An electron in a layer with an electric field: hypervirial bounds

In effective atomic units, H = −½ d²/dz² + ½z acts in the 1D continuum region 0 < z < 3, with ψ = 0 on both walls. The electric force is 0.5, towards the left wall. Use moments of the density to locate E, the second level, and its force on the wall at z = R = 3, meaning −∂E/∂R at fixed potential.

Bounds, including intermediate ones, are rounded outwards (lower ones down, upper ones up). Gaps come from the printed numbers.

With z = 3x and e = 18E, u = ψ obeys −u″ + Qu = eu, where Q = 27x. Let ∫u² dx = 1 and w = u′(1)². For g(0) = 0, the commutator with g∂ + ∂g gives ⟨Dg⟩ = g(1)w, where Dg = ½g‴ + 2(e − Q)g′ − Q′g. So
  g = x: w = 2e − 81⟨x⟩
  g = x²: w = 4e⟨x⟩ − 135⟨x²⟩
  g = x³: w = 6e⟨x²⟩ + 3 − 189⟨x³⟩
  g = x⁴: w = 8e⟨x³⟩ + 12⟨x⟩ − 243⟨x⁴⟩
  g = x⁵: w = 10e⟨x⁴⟩ + 30⟨x²⟩ − 297⟨x⁵⟩
  g = x⁶: w = 12e⟨x⁵⟩ + 60⟨x³⟩ − 351⟨x⁶⟩
  g = x⁷: w = 14e⟨x⁶⟩ + 105⟨x⁴⟩ − 405⟨x⁷⟩
  g = x⁸: w = 16e⟨x⁷⟩ + 168⟨x⁵⟩ − 459⟨x⁸⟩
If Dg > 0 inside and g(1) ≤ 0, the two sides have opposite signs, so no level has that e. Dg is linear in e, so checking two energies excludes all between. The windows below are placed knowing the levels, from local-energy bounds.

g = −11x² + 53x³ − 55x⁴ − 82x⁵ + 211x⁶ − 156x⁷ + 40x⁸ has g(1) = 0 and
  Dg = e(−44x + 318x² − 440x³ − 820x⁴ + 2532x⁵ − 2184x⁶ + 640x⁷) + 159 − 660x − 975x² + 2643x³ − 3015x⁴ + 31074x⁵ − 74061x⁶ + 63180x⁷ − 18360x⁸.
At e = 30 that is 159 − 1980x + 8565x² − 10557x³ − 27615x⁴ + 107034x⁵ − 139581x⁶ + 82380x⁷ − 18360x⁸, which stays above 0.42 on 0 < x < 1, coming closest near x = 0.50.
At e = 36 that is 159 − 2244x + 10473x² − 13197x³ − 32535x⁴ + 122226x⁵ − 152685x⁶ + 86220x⁷ − 18360x⁸, which stays above 1.2 on 0 < x < 1, coming closest near x = 0.63.
This excludes 30 ≤ e ≤ 36.

g = x − 14x² − 23x³ + 425x⁴ − 1231x⁵ + 1558x⁶ − 933x⁷ + 217x⁸ has g(1) = 0 and
  Dg = e(2 − 56x − 138x² + 3400x³ − 12310x⁴ + 18696x⁵ − 13062x⁶ + 3472x⁷) − 69 + 5019x − 35040x² + 97827x³ − 201240x⁴ + 402063x⁵ − 546858x⁶ + 377865x⁷ − 99603x⁸.
At e = 39 that is 9 + 2835x − 40422x² + 230427x³ − 681330x⁴ + 1131207x⁵ − 1056276x⁶ + 513273x⁷ − 99603x⁸, which stays above 5.4 on 0 < x < 1, coming closest near x = 0.56.
At e = 44 that is 19 + 2555x − 41112x² + 247427x³ − 742880x⁴ + 1224687x⁵ − 1121586x⁶ + 530633x⁷ − 99603x⁸, which stays above 0.39 on 0 < x < 1, coming closest near x = 0.65.
This excludes 39 ≤ e ≤ 44.

Local-energy bounds show that the second level is the only one between e = 44 and 78, with the next Δ ≈ 49.3 higher. For each degree of g, linear programs extend chains of excluded windows inwards from those two values until the steps become small, each aimed part of the way to the known level and checked exactly. On what is left, any g with g(1) = 1 puts w between the extremes of Dg.
degree | new windows | e ≥ | e ≤ | gap/Δ | w ≥ | w ≤ | seconds
4 | 0 | 44 | 78 | 0.69 | – | – | 0.05
6 | 0 | 44 | 78 | 0.69 | – | – | 0.07
8 | 2 | 45 | 78 | 0.67 | – | – | 0.1
10 | 2 | 51 | 78 | 0.55 | – | – | 0.2
12 | 17 | 52.97 | 53.51 | 0.011 | 64.1 | 65.3 | 0.7
14 | 12 | 53.181 | 53.233 | 0.0011 | 64.56 | 64.67 | 0.7
16 | 11 | 53.2036 | 53.2092 | 1.1e-4 | 64.606 | 64.617 | 0.8
The best of these give 2.95575 ≤ E ≤ 2.95607, and the force w/(2R³) = w/54 lies between 1.19640 and 1.19662.

The eigenfunction has e ≈ 53.21, ⟨x⟩ ≈ 0.5161 and ⟨x²⟩ ≈ 0.3350 (uncertified), so the first relation reads w ≈ 106.42 − 41.80 ≈ 64.6.